Critical couplings of the finite-range well √r, from Birman–Schwinger traces

In the continuum in three dimensions, H = −∇² − g v(r) (ħ = 1, mass ½), with v(r) = √r for r < 1 and v = 0 beyond. Bound states with ℓ = 0 appear at couplings g₁ < g₂ < …. Bound the first two from the sums Tₙ = Σⱼ gⱼ⁻ⁿ, then repeat for ℓ = 1 and for ℓ = 2.

Bounds are rounded outwards (lower ones down, upper ones up). Percentages come from the printed numbers.

At zero energy the radial function is f, with f″ + 2f′/r = −g v f and f(0) = 1. It joins 1/r at r = 1 when the Jost function D(g) = f(1) + f′(1) vanishes. In f = Σ(−g)ⁿfₙ, with f₀ = 1, the step from v fₙ to fₙ₊₁ turns r^p into r^(p+2)/((p + 2)(p + 3)). With D = Σ(−g)ⁿdₙ, so that dₙ₊₁ = ∫₀¹ r v fₙ dr:

v f₀ = √r
f₁ = 4r^(5/2)/35
d₁ = 2/5 = 0.4
v f₁ = 4r³/35
f₂ = 2r⁵/525
d₂ = 4/175 ≈ 0.02285714
v f₂ = 2r^(11/2)/525
f₃ = 8r^(15/2)/133875
d₃ = 4/7875 ≈ 0.0005079365
v f₃ = 8r⁸/133875
f₄ = 4r¹⁰/7363125
d₄ = 4/669375 ≈ 5.975724×10⁻⁶

Decimals are shown rounded, and later steps use unrounded values. D is the determinant Π(1 − g/gⱼ) of a positive kernel, so T₁ = d₁, T₂ = d₁T₁ − 2d₂, and so on by Newton's identities:

T₂ = 4/25 − 8/175 = 4/35 ≈ 0.11428571
T₃ = 8/175 − 8/875 + 4/2625 = 4/105 ≈ 0.038095238
T₄ = 8/525 − 16/6125 + 8/39375 − 16/669375 = 32/2499 ≈ 0.012805122

Positivity means Tₙ^(−1/n) < g₁ < Tₙ₋₁/Tₙ. By Bonferroni's inequalities, the first zero of D cut off at order n is a lower bound for odd n and an upper one for even n. A validated node count gives 2.9727749 < g₁ < 2.9727750, and brackets give each printed bound's relative error, from the middle of that interval.

n | Tₙ^(−1/n) | Tₙ₋₁/Tₙ | zero at order n
1 | 2.50 (16%) | none | 2.50 (16%)
2 | 2.958 (0.50%) | 3.50 (18%) | 3.022 (1.7%)
3 | 2.97196 (0.027%) | 3.000 (0.92%) | 2.9711 (0.056%)
4 | 2.972720 (0.0018%) | 2.9750 (0.075%) | 2.972811 (0.0012%)

Four traces also define a 2×2 Ritz problem, (T₁ − gT₂)(T₃ − gT₄) = (T₂ − gT₃)², or g² − 63g + 357/2 = 0. Its roots G₁ ≈ 2.9737 and G₂ ≈ 60.026 give g₁ ≤ 2.97370, 2.4 times closer than T₃/T₄, and g₂ ≤ 60.1. Taking G₂⁻⁴ ≈ 7.70×10⁻⁸ out of T₄ gives g₁ ≥ 2.972724, barely above 2.972720. Taking G₁⁻² ≈ 0.113085 out of T₂ gives g₂ ≥ 28.8, which is 11% below the node count's g₂ ≈ 32.255.

For ℓ = 1, the divisor is (p + 2)(p + 5) and D = f(1) + f′(1)/3:
v f₀ = √r
f₁ = 4r^(5/2)/55
d₁ = 2/15 ≈ 0.1333333
v f₁ = 4r³/55
f₂ = r⁵/550
d₂ = 4/825 ≈ 0.004848485
v f₂ = r^(11/2)/550
f₃ = 2r^(15/2)/86625
d₃ = 1/12375 ≈ 0.00008080808
v f₃ = 2r⁸/86625
f₄ = r¹⁰/5630625
d₄ = 1/1299375 ≈ 7.696008×10⁻⁷
T₂ = 4/225 − 8/825 = 4/495 ≈ 0.008080808
T₃ = 8/7425 − 8/12375 + 1/4125 = 1/1485 ≈ 0.0006734007
T₄ = 2/22275 − 16/408375 + 2/185625 − 4/1299375 = 4/68607 ≈ 0.00005830309
Then g² − 132g + 1386 = 0, so 11.4442 ≤ g₁ ≤ 11.503 and, from T₂, 43.7 ≤ g₂ ≤ 120.5.

For ℓ = 2, the divisor is (p + 2)(p + 7) and D = f(1) + f′(1)/5:
v f₀ = √r
f₁ = 4r^(5/2)/75
d₁ = 2/25 = 0.08
v f₁ = 4r³/75
f₂ = 2r⁵/1875
d₂ = 4/1875 ≈ 0.002133333
v f₂ = 2r^(11/2)/1875
f₃ = 8r^(15/2)/703125
d₃ = 4/140625 ≈ 0.00002844444
v f₃ = 8r⁸/703125
f₄ = 4r¹⁰/52734375
d₄ = 4/17578125 ≈ 2.275556×10⁻⁷
T₂ = 4/625 − 8/1875 = 4/1875 ≈ 0.002133333
T₃ = 8/46875 − 8/46875 + 4/46875 = 4/46875 ≈ 0.00008533333
T₄ = 8/1171875 − 16/3515625 + 8/3515625 − 16/17578125 = 64/17578125 ≈ 3.640889×10⁻⁶
Then g² − 225g + 9375/2 = 0, so 22.893 ≤ g₁ ≤ 23.24 and, from T₂, 59.7 ≤ g₂ ≤ 202.

In these two cases node counts give g₁ ≈ 11.4504 and 22.941, and g₂ ≈ 53.102 and 76.904, so g₂/g₁ goes from 10.9 to 4.64 and 3.35. Bargmann's 1/T₁ now falls short of g₁ by 35% and 46%, and T₂^(−1/2) by 2.8% and 5.6%. Since 23.24 < 28.8, the first ℓ = 2 level binds before the second ℓ = 0 level.